The Neumann gap of a polyomino of 26 squares

· · · A · · · · ·
· · · B · · · · ·
· C · D · E · · ·
· F G H · I · · ·
· J K L M N O P Q
R S T U · V · · ·
· · W · · X Y · ·
· · · · · · Z · ·

With ∂ψ/∂n = 0 on the boundary of these 26 unit squares, the continuum −∇² has λ₁ = 0. Bound λ₂. Does the Payne–Weinberger bound for convex regions survive?

Bounds are rounded outwards (lower ones down, upper ones up). Widths and ratios come from the printed bounds.

Let m be the mean of ψ on a square. Over adjacent pairs, Σ(m − m′)² ≤ ∫|∇ψ|², and the variance within the squares is at most ∫|∇ψ|²/π². Adding the variances between and within them gives 1/λ₂ ≤ 1/a + 1/π², where a is the gap of the squares' graph Laplacian.

Dropping FJ, GK, ST and TU leaves a tree. Join every pair of squares by its path. By Cauchy–Schwarz, 26/a is at most the largest total length of the paths through one link.

link | smaller side | sizes | each side's summed distances to it | total length
LM | EIMNOPQVXYZ | 11, 15 | 29, 35 | 11×15 + 15×29 + 11×35 = 985
MN | EINOPQVXYZ | 10, 16 | 19, 50 | 10×16 + 16×19 + 10×50 = 964
HL | ABCDFGH | 7, 19 | 12, 56 | 7×19 + 19×12 + 7×56 = 753
KL | JKRSTW | 6, 20 | 9, 60 | 6×20 + 20×9 + 6×60 = 660
NV | VXYZ | 4, 22 | 6, 75 | 4×22 + 22×6 + 4×75 = 520
VX | XYZ | 3, 23 | 3, 97 | 3×23 + 23×3 + 3×97 = 429
JK | JRS | 3, 23 | 3, 83 | 3×23 + 23×3 + 3×83 = 387
DH | ABD | 3, 23 | 3, 81 | 3×23 + 23×3 + 3×81 = 381
GH | CFG | 3, 23 | 3, 81 | 3×23 + 23×3 + 3×81 = 381
NO | OPQ | 3, 23 | 3, 79 | 3×23 + 23×3 + 3×79 = 375
XY | YZ | 2, 24 | 1, 120 | 2×24 + 24×1 + 2×120 = 312
JS | RS | 2, 24 | 1, 106 | 2×24 + 24×1 + 2×106 = 284
BD | AB | 2, 24 | 1, 104 | 2×24 + 24×1 + 2×104 = 280
FG | CF | 2, 24 | 1, 104 | 2×24 + 24×1 + 2×104 = 280
OP | PQ | 2, 24 | 1, 102 | 2×24 + 24×1 + 2×102 = 276
KT | TW | 2, 24 | 1, 86 | 2×24 + 24×1 + 2×86 = 244
IN | EI | 2, 24 | 1, 82 | 2×24 + 24×1 + 2×82 = 236
YZ | Z | 1, 25 | 0, 144 | 25 + 144 = 169
RS | R | 1, 25 | 0, 130 | 25 + 130 = 155
AB | A | 1, 25 | 0, 128 | 25 + 128 = 153
CF | C | 1, 25 | 0, 128 | 25 + 128 = 153
PQ | Q | 1, 25 | 0, 126 | 25 + 126 = 151
TW | W | 1, 25 | 0, 110 | 25 + 110 = 135
EI | E | 1, 25 | 0, 106 | 25 + 106 = 131
LU | U | 1, 25 | 0, 74 | 25 + 74 = 99

So a ≥ 26/985 and λ₂ ≥ 0.0263. The full Laplacian has the diagonal (1, 2, 1, 2, 1, 3, 3, 3, 2, 3, 4, 4, 2, 4, 2, 2, 1, 1, 3, 4, 2, 2, 1, 2, 2, 1). With 0.0546 taken off it, the pivots are 0.945, 0.888, 0.945, 0.819, 0.945, 1.89, 2.42, 1.31, 0.888, 2.26, 2.67, 2.42, 1.53, 2.17, 1.48, 1.27, 0.159, 0.945, 1.24, 1.97, 0.067, −3.09, 3.51, 1.13, 1.06, 0.00048. Only V's is negative, so a > 0.0546 and λ₂ ≥ 0.0542. From above, try a bilinear ψ with these corner values:

  ·   ·   · −19 −19   ·   ·   ·   ·   ·
  ·   ·   · −18 −18   ·   ·   ·   ·   ·
  · −15 −15 −16 −16  15  15   ·   ·   ·
  · −14 −14 −12 −13  15  14   ·   ·   ·
  · −14 −13 −11  −5  10  15  20  23  24
−15 −14 −13 −10  −4  11  17  20  23  24
−15 −14 −12 −11  −9  19  20  23   ·   ·
  ·   · −12 −12   ·  21  23  23   ·   ·
  ·   ·   ·   ·   ·   ·  24  24   ·   ·

Summed from A to Z, ∫|∇ψ|² = (6 + 24 + 6 + 76 + 4 + 4 + 30 + 208 + 84 + 6 + 40 + 222 + 1356 + 196 + 106 + 54 + 6 + 6 + 16 + 28 + 166 + 280 + 4 + 52 + 36 + 6)/6 = 1511/3, ∫ψ² = (12324 + 10416 + 7572 + 7348 + 7834 + 6808 + 5640 + 3874 + 6594 + 6564 + 4990 + 2136 + 1002 + 6418 + 11716 + 16668 + 19884 + 7572 + 6328 + 4774 + 2680 + 10234 + 4972 + 15526 + 17838 + 19884)/36 = 56899/9 and ∫ψ = −9/4. Without its mean, ψ gives λ₂ ≤ 0.0797. On triangles of diameter h, Crouzeix–Raviart elements with Liu's correction, and conforming linear ones, give these lower and upper bounds:

h | edges | lower | upper | width/upper | time
1 | 179 | 0.0601 | 0.0802 | 25% | 9 ms
1/2 | 670 | 0.0651 | 0.0733 | 11% | 10 ms
1/4 | 2588 | 0.0674 | 0.0707 | 4.7% | 50 ms
1/8 | 10168 | 0.0683 | 0.0697 | 2.0% | 0.4 s (also bounding λ₃ to λ₆)

The farthest corners are 9 apart across and 2 in height. For a convex region, Payne and Weinberger would give λ₂ ≥ π²/85 = 0.116. Here that is false: it is 1.66 times the upper bound 0.0697, and the bilinear trial state already refutes it.